A waveguide of width 2 with three bulges

x | 0 | 4 | 5 | 11 | 15 | 19 | 21 | 24 | 26 | 27 | 30
ceiling | 2 | 3 | 3 | −1 | −1 | 1 | 0 | 2 | 1 | 1 | −2
floor | 0 | 0 | 0 | −2 | −2 | −3 | −3 | −2 | −3 | −3 | −4

Two hard walls run straight between these heights, and level beyond them. Bound the eigenvalues λₙ of −∇² below the continuum.

Bounds are rounded outwards (lower ones down, upper ones up), and all levels with the potential V are rounded down. Gaps and percentages come from the printed numbers.

The continuum's edge is π²/4 = 2.467401. A cross-section of width w costs at least V = π²/w², so the lowest level of −f″ + Vf is a lower bound. Trial states f(x) times the local transverse ground state instead see W = V + (π²(a² + ab + b²)/3 + (a − b)²/4)/w², where a and b are the floor's and ceiling's slopes. So every level of −f″ + Wf is an upper bound (Born–Huang).

x | w | a, b | Ww²
0 to 4 | 2 to 3 | 0, 1/4 | 49π²/48 + 1/64 = 10.09
4 to 5 | 3 | 0, 0 | π² = 9.870
5 to 11 | 3 to 1 | −1/3, −2/3 | 34π²/27 + 1/36 = 12.46
11 to 15 | 1 | 0, 0 | π² = 9.870
15 to 19 | 1 to 4 | −1/4, 1/2 | 17π²/16 + 9/64 = 10.63
19 to 21 | 4 to 3 | 0, −1/2 | 13π²/12 + 1/16 = 10.75
21 to 24 | 3 to 4 | 1/3, 2/3 | 34π²/27 + 1/36 = 12.46
24 to 26 | 4 | −1/2, −1/2 | 5π²/4 = 12.34
26 to 27 | 4 | 0, 0 | π² = 9.870
27 to 30 | 4 to 2 | −1/3, −1 | 40π²/27 + 1/9 = 14.73

At the energy edge − κ², the solution that decays on the left starts with f′/f = κ. By Sturm, a level lies lower exactly if f has a node or ends with f′/f < −κ. In unit steps, integrate with each step's least V at κ = 1.4, and with its largest W at κ = 1.2. The integration carries unrounded values.

to x | w there | least V | f′/f | largest W | f′/f
1 | 9/4 | 1.950 | 1.218 | 2.523 | 1.221
2 | 5/2 | 1.579 | 1.057 | 1.993 | 1.013
3 | 11/4 | 1.305 | 0.919 | 1.615 | 0.814
4 | 3 | 1.097 | 0.798 | 1.334 | 0.628
5 | 3 | 1.097 | 0.774 | 1.097 | 0.431
6 | 8/3 | 1.097 | 0.769 | 1.752 | 0.755
7 | 7/3 | 1.388 | 0.910 | 2.288 | 1.077
8 | 2 | 1.813 | 1.117 | 3.114 | 1.421
9 | 5/3 | 2.467 | 1.381 | 4.484 | 1.847
10 | 4/3 | 3.553 | 1.733 | 7.007 | 2.440
11 | 1 | 5.552 | 2.239 | 12.456 | 3.379
12 | 1 | 9.870 | 3.058 | 9.870 | 2.975
13 | 1 | 9.870 | 3.060 | 9.870 | 2.974
14 | 1 | 9.870 | 3.060 | 9.870 | 2.974
15 | 1 | 9.870 | 3.060 | 9.870 | 2.974
16 | 7/4 | 3.223 | 1.685 | 10.627 | 3.098
17 | 5/2 | 1.579 | 1.100 | 3.470 | 1.609
18 | 13/4 | 0.934 | 0.750 | 1.700 | 0.930
19 | 4 | 0.617 | 0.496 | 1.006 | 0.469
20 | 7/2 | 0.617 | 0.407 | 0.878 | 0.209
21 | 3 | 0.806 | 0.495 | 1.195 | 0.307
22 | 10/3 | 0.888 | 0.579 | 1.384 | 0.491
23 | 11/3 | 0.734 | 0.513 | 1.121 | 0.394
24 | 4 | 0.617 | 0.414 | 0.926 | 0.206
25 | 4 | 0.617 | 0.371 | 0.771 | −0.061
26 | 4 | 0.617 | 0.351 | 0.771 | −0.366
27 | 4 | 0.617 | 0.341 | 0.617 | −1.472
28 | 10/3 | 0.617 | 0.336 | 1.326 | node
29 | 8/3 | 0.888 | 0.520 | 2.072 | –
30 | 2 | 1.388 | 0.859 | 3.683 | –

The first ends above −1.4 with no node, so no level is below 0.5074. The second has a node, so λ₁ ≤ 1.028. These and finer steps give these levels, where with V only the first is a bound:

step | levels with V | with W
1 | 0.7265, 0.8981, 1.140, 1.325, 1.523, 1.844, 1.906, 2.329, 2.351 | 0.9754, 1.286, 1.584, 1.623, 2.113, 2.354
1/4 | 0.7552, 0.9744, 1.213, 1.384, 1.629, 1.960, 2.038, 2.4489, 2.4536 | 0.9354, 1.155, 1.466, 1.528, 1.953, 2.212, 2.3959
1/32 | 0.7640, 1.000, 1.238, 1.404, 1.663, 1.997, 2.082 | 0.9248, 1.122, 1.437, 1.505, 1.911, 2.174, 2.341

Cutting off a lead 1.5 widths down with a Robin wall of coefficient κ leaves a tail that costs at least its threshold minus κ². So λₙ is at least the smaller of that and the cut region's n-th level, which finite elements bound by Lehmann–Goerisch. The same functions, with tails that decay at the rate κ, give upper bounds. Binding is the edge minus the upper bound.

n | κ | lower | upper | binding/edge | gap/binding
1 | 1.263 | 0.870889 | 0.870892 | 64.7% | 0.00019%
2 | 1.178 | 1.07743 | 1.07744 | 56.3% | 0.00072%
3 | 1.051 | 1.36231 | 1.36232 | 44.8% | 0.00090%
4 | 0.9915 | 1.48410 | 1.48411 | 39.9% | 0.0010%
5 | 0.8279 | 1.78168 | 1.78169 | 27.8% | 0.0015%
6 | 0.57 | 2.14238 | 2.14239 | 13.2% | 0.0031%
7 | 0.5284 | 2.18809 | 2.18811 | 11.3% | 0.0072%

Neumann cuts at x = 0 and 30 leave level 8 at or above 2.535, so exactly seven levels lie below the edge. Of the binding energies of the first seven, in steps of 1/32, V gives 107%, 106%, 111%, 108%, 117%, 145% and 138%, and W gives 97%, 97%, 93%, 98%, 81%, 90% and 45%.